Three-index conditions on a few orbitals: the peroxynitrite ion (OONO⁻), (10e, 8o)

The model geometry is planar Cs, with these bond lengths in Å: O1–O2 1.35; N–O2 1.33; N–O3 1.21. Angles: O1–O2–N 118°, O3–N–O2 116°. Dihedral: O1–O2–N–O3 0°. H is the Coulomb Hamiltonian of 10 electrons in the 8 natural orbitals of a ¹A′ CASSCF/cc-pVDZ solution, with 11 inner orbitals (11 a′) kept full. This finite model is defined by its integrals in double precision, and its lower bounds say nothing about the continuum.

Orbitals (Cs labels; main atomic weights):
1 (a″): π(O1–O2); O1 2p 76%, O2 2p 20%
2 (a″): π(N–O3); N 2p 48%, O3 2p 36%
3 (a′): σ(N–O2); O2 2p 56%, N 2p 22%
4 (a′): σ(O1–O2, N–O2); O2 2p 48%, O1 2p 34%
5 (a″): mixed π; O2 2p 57%, O3 2p 33%
6 (a″): π*(N–O); N 2p 47%, O3 2p 26%
7 (a′): σ*(O1–O2); O1 2p 44%, O2 2p 20%, O2 2s 13%
8 (a′): σ*(N–O2); O2 2p 37%, N 2p 31%

The determinant Φ with occupations |22222000⟩ lies at −278.8135 hartree. E is H's lowest singlet eigenvalue, in millihartree (mEh) from there, and −E will be called the correlation energy. On which orbitals must T1 and T2′ be imposed to mend the DQG lower bound?

Energy bounds are rounded outwards (lower ones down, upper ones up). The gaps and percentages that follow come from the printed numbers.

⟨H⟩ is linear in the one- and two-electron density matrices (the moments), so its minimum under conditions that every state obeys is a lower bound, here certified in interval arithmetic. The minimizing moments are called the optimum. With annihilators a, occupations n = a†a and their total N, ⟨B†B⟩ ≥ 0 for any linear combination B of monomials aa (D), a†a† (Q) or a†a (G). For aaa (T1) or a†aa (T2), the three-electron terms cancel in ⟨B†B + BB†⟩ ≥ 0. T2′ is ⟨B†B + CC†⟩ ≥ 0, where C is of type a†aa and B adds single annihilators to it. The moments are spin-invariant, and obey the sum rules ⟨X(N − 10)⟩ = ⟨XS_z⟩ = 0 for X = 1 or a†a.

Full CI (600 ¹A′ functions) gives a state Ψ with the leading weights |22222000⟩ 0.907, |22220200⟩ 0.026, |20222200⟩ 0.010, |22202020⟩ 0.0049, |22211101⟩ 0.0048, |12212110⟩ 0.0045 and occupations 1.989, 1.973, 1.963, 1.953, 1.929, 0.107, 0.047, 0.038. Ψ proves E ≤ −150.428 and is numerically exact, so a lower bound's gap to that is its own slack. DQG gives E ≥ −162.34 in 0.3 s, a gap of 11.912 mEh, or 7.9% of the correlation energy.

Restricted to k orbitals, T1 and T2′ are matrices with one row for each operator, or k(2k² − k + 1) spin-adapted rows. The DQG optimum, with (uncertified) occupations 1.984, 1.969, 1.958, 1.948, 1.917, 0.123, 0.055, 0.047, violates them by over 10⁻⁵ on 2 of the 28 pairs, 20 of the 56 triples and 55 of the 70 quadruples of orbitals. An eigenvalue is the least value of a condition's mean square over B with coefficients of norm 1. Each line below adds the conditions on one of the most violated sets to DQG, or on all sets of a size at once, as separate matrices.
orbitals | rows | lowest eigenvalue | E ≥ | DQG gap closed
{2,6} | 14 | −0.00014 | −162.34 | 0%
{2,7} | 14 | −0.00009 | −162.34 | 0%
{4,7,8} | 48 | −0.0036 | −162.03 | 2.6%
{4,5,6} | 48 | −0.0035 | −162.22 | 1.0%
{2,5,6} | 48 | −0.0031 | −162.08 | 2.2%
{3,4,7,8} | 116 | −0.0068 | −160.45 | 16%
{2,4,5,6} | 116 | −0.0048 | −161.90 | 3.7%
{4,5,6,7} | 116 | −0.0047 | −162.13 | 1.8%
{4,5,6,8} | 116 | −0.0046 | −162.16 | 1.5%
all pairs | 392 | – | −162.34 | 0%
all triples | 2688 | – | −161.52 | 6.9%
all quadruples | 8120 | – | −159.56 | 23%

Now grow the best of those quadruples, 3 [σ(N–O2)], 4 [σ(O1–O2, N–O2)], 7 [σ*(O1–O2)] and 8 [σ*(N–O2)], by adding each time the orbital that exposes the lowest eigenvalue. The DQG optimum violates T1 on the set. Take B₁ = a₈↑a₄↓a₄↑ and B₂ = a₈↑a₄↓a₃↑ (braces are anticommutators).
rounded mean of | Ψ | DQG
{B₁†, B₁} = n₄↑n₄↓n₈↑ + (1−n₄↑)(1−n₄↓)(1−n₈↑) = 1 − n₄↑ − n₄↓ − n₈↑ + n₄↑n₄↓ + n₄↑n₈↑ + n₄↓n₈↑ | 0.0121 | 0.0080
{B₂†, B₂} = n₃↑n₄↓n₈↑ + (1−n₃↑)(1−n₄↓)(1−n₈↑) | 0.0097 | 0.0074
{B₁†, B₂} = [n₄↓n₈↑ − (1−n₄↓)(1−n₈↑)]a†₄↑a₃↑ = −(1 − n₄↓ − n₈↑)a†₄↑a₃↑ | −0.0092 | −0.0095
In the last column the cross term's size exceeds the Cauchy–Schwarz limit √(0.0080×0.0074) = 0.0077. For B = B₁ + B₂, ⟨B†B + BB†⟩ = 0.0080 + 0.0074 − 2×0.0095 = −0.0036, against 0.0034 in Ψ.
The DQG optimum violates T2′ on the set. Take B₁ = a†₇↓a₈↑a₄↑ and B₂ = a†₇↓a₇↑a₄↑.
rounded mean of | Ψ | DQG
{B₁†, B₁} = n₄↑(1−n₇↓)n₈↑ + (1−n₄↑)n₇↓(1−n₈↑) = n₇↓ − n₄↑n₇↓ + n₄↑n₈↑ − n₇↓n₈↑ | 0.0127 | 0.0081
{B₂†, B₂} = n₄↑n₇↑(1−n₇↓) + (1−n₄↑)(1−n₇↑)n₇↓ | 0.0082 | 0.0038
{B₁†, B₂} = [n₄↑(1−n₇↓) − (1−n₄↑)n₇↓]a†₈↑a₇↑ = (n₄↑ − n₇↓)a†₈↑a₇↑ | 0.0086 | 0.0083
In the last column the cross term's size exceeds the Cauchy–Schwarz limit √(0.0081×0.0038) = 0.0055. For B = B₁ − B₂, ⟨B†B + BB†⟩ = 0.0081 + 0.0038 − 2×0.0083 = −0.0047, against 0.0037 in Ψ. With 116 rows on {3,4,7,8} (0.3 s), E ≥ −160.45: 16% of the DQG gap is closed.

Adding orbital 1, 2, 5 or 6 would expose an eigenvalue of −0.00059, −0.0033, −0.0027 or −0.0041, so 6 [π*(N–O)] is next. The previous optimum violates T1 on the enlarged set. Take B₁ = a₇↑a₆↑a₄↑, B₂ = a₈↑a₆↑a₃↑, B₃ = a₇↑a₆↑a₃↑ and B₄ = a₈↑a₆↑a₄↑.
rounded mean of | Ψ | optimum
{B₁†, B₁} = n₄↑n₆↑n₇↑ + (1−n₄↑)(1−n₆↑)(1−n₇↑) = 1 − n₄↑ − n₆↑ − n₇↑ + n₄↑n₆↑ + n₄↑n₇↑ + n₆↑n₇↑ | 0.010167 | 0.014794
{B₂†, B₂} = n₃↑n₆↑n₈↑ + (1−n₃↑)(1−n₆↑)(1−n₈↑) | 0.010838 | 0.012059
{B₃†, B₃} = n₃↑n₆↑n₇↑ + (1−n₃↑)(1−n₆↑)(1−n₇↑) | 0.007364 | 0.011704
{B₄†, B₄} = n₄↑n₆↑n₈↑ + (1−n₄↑)(1−n₆↑)(1−n₈↑) | 0.010970 | 0.010477
{B₁†, B₂} = [n₆↑ + (1−n₆↑)]a†₄↑a†₇↑a₈↑a₃↑ = a†₄↑a†₇↑a₈↑a₃↑ | −0.009914 | −0.010780
{B₁†, B₃} = [n₆↑n₇↑ − (1−n₆↑)(1−n₇↑)]a†₄↑a₃↑ = −(1 − n₆↑ − n₇↑)a†₄↑a₃↑ | 0.005546 | 0.006183
{B₁†, B₄} = [n₄↑n₆↑ − (1−n₄↑)(1−n₆↑)]a†₇↑a₈↑ = −(1 − n₄↑ − n₆↑)a†₇↑a₈↑ | 0.006360 | 0.005203
{B₂†, B₃} = [n₃↑n₆↑ − (1−n₃↑)(1−n₆↑)]a†₈↑a₇↑ = −(1 − n₃↑ − n₆↑)a†₈↑a₇↑ | −0.005132 | −0.007852
{B₂†, B₄} = [n₆↑n₈↑ − (1−n₆↑)(1−n₈↑)]a†₃↑a₄↑ = −(1 − n₆↑ − n₈↑)a†₃↑a₄↑ | −0.007321 | −0.007894
{B₃†, B₄} = [n₆↑ + (1−n₆↑)]a†₃↑a†₇↑a₈↑a₄↑ = a†₃↑a†₇↑a₈↑a₄↑ | −0.001176 | −0.000277
For B = 2B₁ + 7B₂ + 4B₃ + 4B₄, the last column gives ⟨B†B + BB†⟩ = 4×0.014794 + 49×0.012059 + 16×0.011704 + 16×0.010477 − 28×0.010780 + 16×0.006183 + 16×0.005203 − 56×0.007852 − 56×0.007894 − 32×0.000277 = −0.005341, against 0.042978 in Ψ.
The previous optimum violates T2′ on the enlarged set. Take B₁ = a†₆↓a₈↑a₄↑, B₂ = a†₆↓a₇↑a₄↑ and B₃ = a†₆↓a₇↑a₃↑.
rounded mean of | Ψ | optimum
{B₁†, B₁} = n₄↑(1−n₆↓)n₈↑ + (1−n₄↑)n₆↓(1−n₈↑) = n₆↓ − n₄↑n₆↓ + n₄↑n₈↑ − n₆↓n₈↑ | 0.0073 | 0.0086
{B₂†, B₂} = n₄↑(1−n₆↓)n₇↑ + (1−n₄↑)n₆↓(1−n₇↑) | 0.0115 | 0.0082
{B₃†, B₃} = n₃↑(1−n₆↓)n₇↑ + (1−n₃↑)n₆↓(1−n₇↑) | 0.0120 | 0.0071
{B₁†, B₂} = [n₄↑(1−n₆↓) − (1−n₄↑)n₆↓]a†₈↑a₇↑ = (n₄↑ − n₆↓)a†₈↑a₇↑ | 0.0045 | 0.0072
{B₁†, B₃} = [(1−n₆↓) + n₆↓]a†₄↑a†₈↑a₇↑a₃↑ = a†₄↑a†₈↑a₇↑a₃↑ | −0.0012 | −0.0003
{B₂†, B₃} = [(1−n₆↓)n₇↑ − n₆↓(1−n₇↑)]a†₄↑a₃↑ = −(n₆↓ − n₇↑)a†₄↑a₃↑ | 0.0079 | 0.0081
For B = B₁ − B₂ + B₃, the last column gives ⟨B†B + BB†⟩ = 0.0086 + 0.0082 + 0.0071 − 2×0.0072 − 2×0.0003 − 2×0.0081 = −0.0073, against 0.0036 in Ψ. With 230 rows on {3,4,6,7,8} (0.4 s), E ≥ −159.81: 21% of the DQG gap is closed.

Adding orbital 1, 2 or 5 would expose an eigenvalue of −0.0012, −0.0028 or −0.0059, so 5 [mixed π] is next. The previous optimum violates T1 on the enlarged set. Take B₁ = a₆↑a₄↓a₄↑, B₂ = a₇↑a₅↓a₃↑, B₃ = a₇↑a₅↓a₄↑ and B₄ = a₈↑a₅↓a₄↑, with {B₁†, B₂} = 0.
rounded mean of | Ψ | optimum
{B₁†, B₁} = n₄↑n₄↓n₆↑ + (1−n₄↑)(1−n₄↓)(1−n₆↑) = 1 − n₄↑ − n₄↓ − n₆↑ + n₄↑n₄↓ + n₄↑n₆↑ + n₄↓n₆↑ | 0.05427 | 0.05640
{B₂†, B₂} = n₃↑n₅↓n₇↑ + (1−n₃↑)(1−n₅↓)(1−n₇↑) | 0.01383 | 0.01385
{B₃†, B₃} = n₄↑n₅↓n₇↑ + (1−n₄↑)(1−n₅↓)(1−n₇↑) | 0.01152 | 0.01251
{B₄†, B₄} = n₄↑n₅↓n₈↑ + (1−n₄↑)(1−n₅↓)(1−n₈↑) | 0.00618 | 0.00709
{B₁†, B₃} = [n₄↑ + (1−n₄↑)]a†₄↓a†₆↑a₇↑a₅↓ = a†₄↓a†₆↑a₇↑a₅↓ | −0.00224 | −0.00657
{B₁†, B₄} = [n₄↑ + (1−n₄↑)]a†₄↓a†₆↑a₈↑a₅↓ = a†₄↓a†₆↑a₈↑a₅↓ | 0.00290 | 0.00408
{B₂†, B₃} = [n₅↓n₇↑ − (1−n₅↓)(1−n₇↑)]a†₃↑a₄↑ = −(1 − n₅↓ − n₇↑)a†₃↑a₄↑ | 0.00793 | 0.00794
{B₂†, B₄} = [n₅↓ + (1−n₅↓)]a†₃↑a†₇↑a₈↑a₄↑ = a†₃↑a†₇↑a₈↑a₄↑ | −0.00118 | −0.00012
{B₃†, B₄} = [n₄↑n₅↓ − (1−n₄↑)(1−n₅↓)]a†₇↑a₈↑ = −(1 − n₄↑ − n₅↓)a†₇↑a₈↑ | 0.00435 | 0.00671
For B = B₁ − 3B₂ + 5B₃ − 5B₄, the last column gives ⟨B†B + BB†⟩ = 0.05640 + 9×0.01385 + 25×0.01251 + 25×0.00709 − 10×0.00657 − 10×0.00408 − 30×0.00794 − 30×0.00012 − 50×0.00671 = −0.01275, against 0.07904 in Ψ.
The previous optimum violates T2′ on the enlarged set. Take B₁ = a†₃↑a₆↑a₅↑ and B₂ = a†₄↑a₆↑a₅↑.
rounded mean of | Ψ | optimum
{B₁†, B₁} = (1−n₃↑)n₅↑n₆↑ + n₃↑(1−n₅↑)(1−n₆↑) = n₃↑ − n₃↑n₅↑ − n₃↑n₆↑ + n₅↑n₆↑ | 0.0021 | 0.0017
{B₂†, B₂} = (1−n₄↑)n₅↑n₆↑ + n₄↑(1−n₅↑)(1−n₆↑) | 0.0034 | 0.0009
{B₁†, B₂} = −[n₅↑n₆↑ − (1−n₅↑)(1−n₆↑)]a†₄↑a₃↑ = (1 − n₅↑ − n₆↑)a†₄↑a₃↑ | −0.0002 | −0.0018
In the last column the cross term's size exceeds the Cauchy–Schwarz limit √(0.0017×0.0009) = 0.0012. For B = B₁ + B₂, ⟨B†B + BB†⟩ = 0.0017 + 0.0009 − 2×0.0018 = −0.0010, against 0.0051 in Ψ. With 402 rows on {3,4,5,6,7,8} (0.8 s), E ≥ −158.62: 31% of the DQG gap is closed.

Adding orbital 1 or 2 would expose an eigenvalue of −0.0035 or −0.0056, so 2 [π(N–O3)] is next. With 644 rows on {2,3,4,5,6,7,8} (1.6 s), E ≥ −156.25: 51% of the DQG gap is closed.

Orbital 1 [π(O1–O2)] comes last. With 968 rows on {1,2,3,4,5,6,7,8} (5.5 s), E ≥ −151.567: 90% of the DQG gap is closed, and 1.139 mEh (0.76% of the correlation energy) is left.

Leaving one orbital out loses part of the full gain, from DQG to T1 and T2′ on all orbitals:
orbital | occupation in Ψ | E ≥ | share of the full gain lost
1 [π(O1–O2)] | 1.989 | −156.25 | 43%
2 [π(N–O3)] | 1.973 | −156.83 | 49%
3 [σ(N–O2)] | 1.963 | −158.89 | 68%
4 [σ(O1–O2, N–O2)] | 1.953 | −159.69 | 75%
5 [mixed π] | 1.929 | −158.03 | 60%
6 [π*(N–O)] | 0.107 | −158.15 | 61%
7 [σ*(O1–O2)] | 0.047 | −159.53 | 74%
8 [σ*(N–O2)] | 0.038 | −159.11 | 70%

So 7 of the 8 orbitals, with 67% of the rows, bring 57% of what all 8 gain.